How strongly can an electron–hole liquid bind?

Electrons of charge −1 and principal masses 1, 1 and 2 neutralize holes of charge 1 and mass 4, in three dimensions, with Coulomb forces, in Hartree units. Both are fermions, whose numbers of flavours (spins and valleys, electrons first) are (2, 4), (4, 1), (4, 2), (4, 8) or (8, 4). We bound e, the least energy per hole over all numbers of particles.

The ratios of lower to upper bounds come from the printed numbers, and are rounded up.

Freeze one species, and let the other, with ν flavours and density ρ, move among them. By the Lieb–Thirring inequality its kinetic energy is at least K∫ρ^(5/3), with K = 0.3(6π²/(1.456ν))^(2/3)/m, where the geometric mean mass m is 1.26 for electrons and 4 for holes. Each step is rounded to the safe side.

Baxter's inequality bounds the whole Coulomb energy by −pΣ1/Dᵢ, Dᵢ being a moving particle's distance to the nearest frozen one, and p = 3. Add and subtract μ for each moving particle. Minimizing over ρ, the well (p/r − μ)₊ around each frozen particle costs at most w/√μ, with w = (π²/2)(0.6/K)^(3/2)p³. So e ≥ −μ − w/√μ.

Flavours | (2, 4) | (4, 1) | (4, 2) | (4, 8) | (8, 4)
electrons move: K | 1.773 | 1.117 | 1.117 | 1.117 | 0.7039
w | 26.23 | 52.46 | 52.46 | 52.46 | 104.9
best μ | 5.56 | 8.83 | 8.83 | 8.83 | 14.0
e ≥ | −16.7 | −26.5 | −26.5 | −26.5 | −42.1
holes move: K | 0.3520 | 0.8869 | 0.5587 | 0.2217 | 0.3520
w | 296.6 | 74.14 | 148.3 | 593.3 | 296.6
best μ | 28.0 | 11.1 | 17.6 | 44.5 | 28.0
e ≥ | −84.1 | −33.4 | −53.0 | −134 | −84.1

Thomas–Fermi theory keeps the screening. By Teller's theorem its molecules lie above their separate atoms. For an atom of charge z, any screened potential zχ(br)/r with χ(0) = 1 gives E ≥ −1.6π(0.6/K)^(3/2)z^(5/2)I/√b − z²bJ/2, with I = ∫χ^(5/2)dy/√y and J = ∫χ′²dy. The best b turns that into −cz^(7/3)/K.

χ(y) | I, a Beta function | J | c ≤
(1 − y)⁴, cut at 1 | B(1/2, 11) = 0.5405 | 16/7 | 2.309
(1 − y)⁶, cut at 1 | B(1/2, 16) = 0.4466 | 36/11 | 2.291
(1 + y)^(−1) | B(1/2, 2) = 1.3333 | 1/3 | 2.219
(1 + y)^(−3/2) | B(1/2, 13/4) = 1.022 | 9/16 | 2.212

By the Lieb–Oxford inequality, exchange and correlation gain at most 1.64∫ρ^(4/3). A share x of the kinetic energy caps that at 1.64²/(4xK) for each moving particle. So e ≥ −a/(1 − x) − s/x, which at best is −(√a + √s)², with the atoms' a = 2.212/K and s = 0.6724/K. Finally, split H = (T₁ + θV) + (T₂ + (1 − θ)V) to use both kinetic energies. Bounds −A and −B go with the coupling's square, so e ≥ −θ²A − (1 − θ)²B, or −AB/(A + B) at best.

Flavours | (2, 4) | (4, 1) | (4, 2) | (4, 8) | (8, 4)
electrons move: a | 1.248 | 1.981 | 1.981 | 1.981 | 3.143
s | 0.3793 | 0.6020 | 0.6020 | 0.6020 | 0.9553
e ≥ | −3.01 | −4.77 | −4.77 | −4.77 | −7.57
holes move: a | 6.285 | 2.495 | 3.960 | 9.978 | 6.285
s | 1.911 | 0.7582 | 1.204 | 3.033 | 1.911
e ≥ | −15.2 | −6.01 | −9.54 | −24.1 | −15.2
electrons' θ, by Teller | 0.83 | 0.56 | 0.67 | 0.83 | 0.67
e ≥, both, by Baxter | −14.0 | −14.8 | −17.7 | −22.2 | −28.1
e ≥, both, by Teller | −2.52 | −2.66 | −3.18 | −3.99 | −5.06

From above, distant excitons with a spherical 1s orbital and the direction-averaged reduced mass 12/13 give e ≤ −0.4615. Fermi seas at hole density n give tn^(2/3) − un^(1/3), or −u²/(4t) at best.

Flavours | (2, 4) | (4, 1) | (4, 2) | (4, 8) | (8, 4)
t, kinetic | 2.732 | 2.576 | 2.154 | 1.721 | 1.357
u, exchange | 1.317 | 1.510 | 1.318 | 1.045 | 1.046
e ≤, seas | −0.158 | −0.221 | −0.201 | −0.158 | −0.201
best lower/best upper | 5.47 | 5.77 | 6.90 | 8.65 | 11.0

So the matter is stable, and its binding is known to within a factor that runs from 5.47 to 11.0.